Weighted clusters for the SU(3) Heisenberg model on the line graph of the NbO net, J = (1, 1)

SU(3) spins, each with three colours, sit on the infinite line graph of the NbO net (a site on each of its bonds, with two sites joined if those bonds meet). Its 3D cell has six sites (A1 to A6), and A4(−1,−1,−1) is A4 shifted by (−1,−1,−1) cells. Each cell's 18 bonds form two symmetry classes:
class 1, J₁ = 1: A1–A2, A1–A3, A1–A4, A1–A5, A2–A4(−1,−1,−1), A2–A5(0,−1,0), A2–A6(−1,−1,0), A3–A4(−1,0,0), A3–A5(0,0,1), A3–A6(−1,−1,0), A4–A6, A5–A6 (making a connected net)
class 2, J₂ = 1: A1–A6, A1–A6(−1,−1,0), A2–A3, A2–A3(0,−1,−1), A4–A5, A4–A5(1,0,1) (making chains)
H = Σ J Pᵢⱼ counts each bond once. Pᵢⱼ swaps two sites' colours. Bound the ground-state energy per site, e.

Bounds are rounded outwards (lower ones down, upper ones up), and a tiny safety margin can shift even round values. Gaps and percentages come from the printed numbers.

Let p₁, p₂ be the means of ⟨P⟩ over each class. Then e = 2p₁ + p₂. The contents of Young diagrams with at most three rows show 4p₁ + 2p₂ ≥ −2 on a six-arm star (A1, A2, A3, A4, A5, A6, A6(−1,−1,0)). Multiplying by 0.5 gives e ≥ −1.0000.

Any state bounds e from above. These repeat a unit along the given cell vectors, perhaps with commuting or disjoint gates on top, so that interval arithmetic can evaluate them on the infinite lattice.
optimized unit | repeated by | e ≤
twelve unentangled spins | (1,1,2) (1,0,0) (0,1,0) | 0.3334
two 9-site clusters | (1,1,2) (1,0,0) (0,1,−1) | −0.3333
two 10-site and one 4-site cluster joined by five 3-site gates | (1,2,1) (1,1,−1) (1,0,1) | −0.3404

For Anderson's cluster bound, spread one cell's total couplings, 12 for p₁ and 6 for p₂, over the matching terms in a cluster, to make an operator W. Averaged over its symmetry copies, ⟨W⟩ = 6e in the ground state, so e ≥ λ/6 for its lowest eigenvalue λ. The weights can be tuned, and other terms added with weights that cancel over equivalent places, since neither changes that average. These are five of 37 clusters tried with tuned weights, each the best trade-off of bound and simplicity in its size range, except III, picked as a weaker contrast:
I, a tetrahedron: A1, A4, A5, A6
II, A1 with its six neighbours: A1, A6, A6(−1,−1,0), A2, A3, A4, A5
III, a tetrahedron with four of its twelve neighbours: A1, A4, A5, A6, A1(1,1,0), A4(−1,0,−1), A5(1,0,1), A6(−1,−1,0)
IV, A1 with its six neighbours and two further sites: A1, A6, A6(−1,−1,0), A1(1,1,0), A1(−1,−1,0), A2, A3, A4, A5
V, a triangle with eight of its ten neighbours: A1, A5, A6, A4, A4(−1,0,−1), A1(1,1,0), A6(−1,−1,0), A2, A3, A2(1,1,0), A3(1,1,0)

The table has certified lower bounds on e, with the number of free weights in brackets. The gap is from a row's best bound to the best trial state's energy, relative to 1.3404, that state's depth below the infinite-temperature energy 1.
cluster | sites | bonds by class | equal weights | tuned weights | added pair terms | added three-site terms | gap | seconds
I | 4 | 4+2 | −1.0001 | none free | none free | none free | 49% | <0.1
II | 7 | 8+4 | −1.0001 | −0.7501 (2) | none free | −0.7313 (4) | 29% | 0.3
III | 8 | 4+6 | −1.2283 | −1.0001 (1) | none free | none free | 49% | 0.4
IV | 9 | 8+6 | −1.1330 | −0.7501 (3) | −0.7501 (5) | −0.7308 (12) | 29% | 2
V | 11 | 12+7 | −1.1004 | −0.7437 (7) | −0.7406 (12) | not run | 30% | 12
On IV, tuned weights close 48% of the gap from −1.1330, added pair terms none and added three-site terms 2.4%. The 7 sites of II beat the 8 of III by 0.2688.

Number the sites of II from 1 to 7. Each row's terms share its weight evenly.
for | terms | equal weight | mean in a ground state of that W | tuned weight
p₁ | 1–4, 1–5, 1–6, 1–7 | 6 | −0.067 | 9
p₁ | 2–6, 2–7, 3–4, 3–5 | 6 | −0.600 | 3
p₂ | 1–2, 1–3 | 3 | −0.067 | 4.5
p₂ | 4–5, 6–7 | 3 | −0.600 | 1.5
Equal weights let p₁ be −0.600 on 2–6 but −0.067 on the equivalent 1–4. Tuning gives these two terms the weights 0.75 and 2.3, and both means become −0.250 in a mixture of the tuned W's lowest states. For the Young diagrams [3,2,2], [3,3,1], [4,2,1], [5,1,1], [4,3], W's lowest levels are −4.5000, −4.5000, −4.5000, −2.2500, 2.2500, and no other sector goes below the least of them. With these rounded weights, interval Cholesky factorization proves W ≥ −4.5001, so e ≥ −0.7501.

The best lower bound is the table's entry for IV with added three-site terms, whose certificate isn't printed. So −0.7308 ≤ e ≤ −0.3404, which is 0.6738 to 1.0642 below the unentangled state's 0.3334.
uncertified mean | optimum of cluster IV | best trial state | difference × coefficient in e
p₁ | −0.2472 | −0.1134 | 0.2676
p₂ | −0.2364 | −0.1137 | 0.1227
The last column adds up to 0.3903, which differs from cluster IV's gap of 0.3904 owing to rounding.

Retuning cluster II, without added terms, at other values of J₂ gives these bounds, beside its uncertified means:
J₂ | e ≥ | p₁ | p₂
0.25 | −0.8525 | −0.48 | 0.39
0.5 | −0.7758 | −0.44 | 0.22
0.75 | −0.7417 | −0.39 | 0.05
1.25 | −0.8623 | −0.10 | −0.53
1.5 | −1.0177 | 0.03 | −0.71
2 | −1.4347 | 0.19 | −0.91
Used as a trial state at another J₂, the original ground state has energy e + (p₂)(J₂ − 1), which can't be below that row's bound. Since e ≤ −0.3404, J₂ = 0.25 gives p₂ ≤ (−0.8525 + 0.3404)/(−0.75) ≤ 0.683.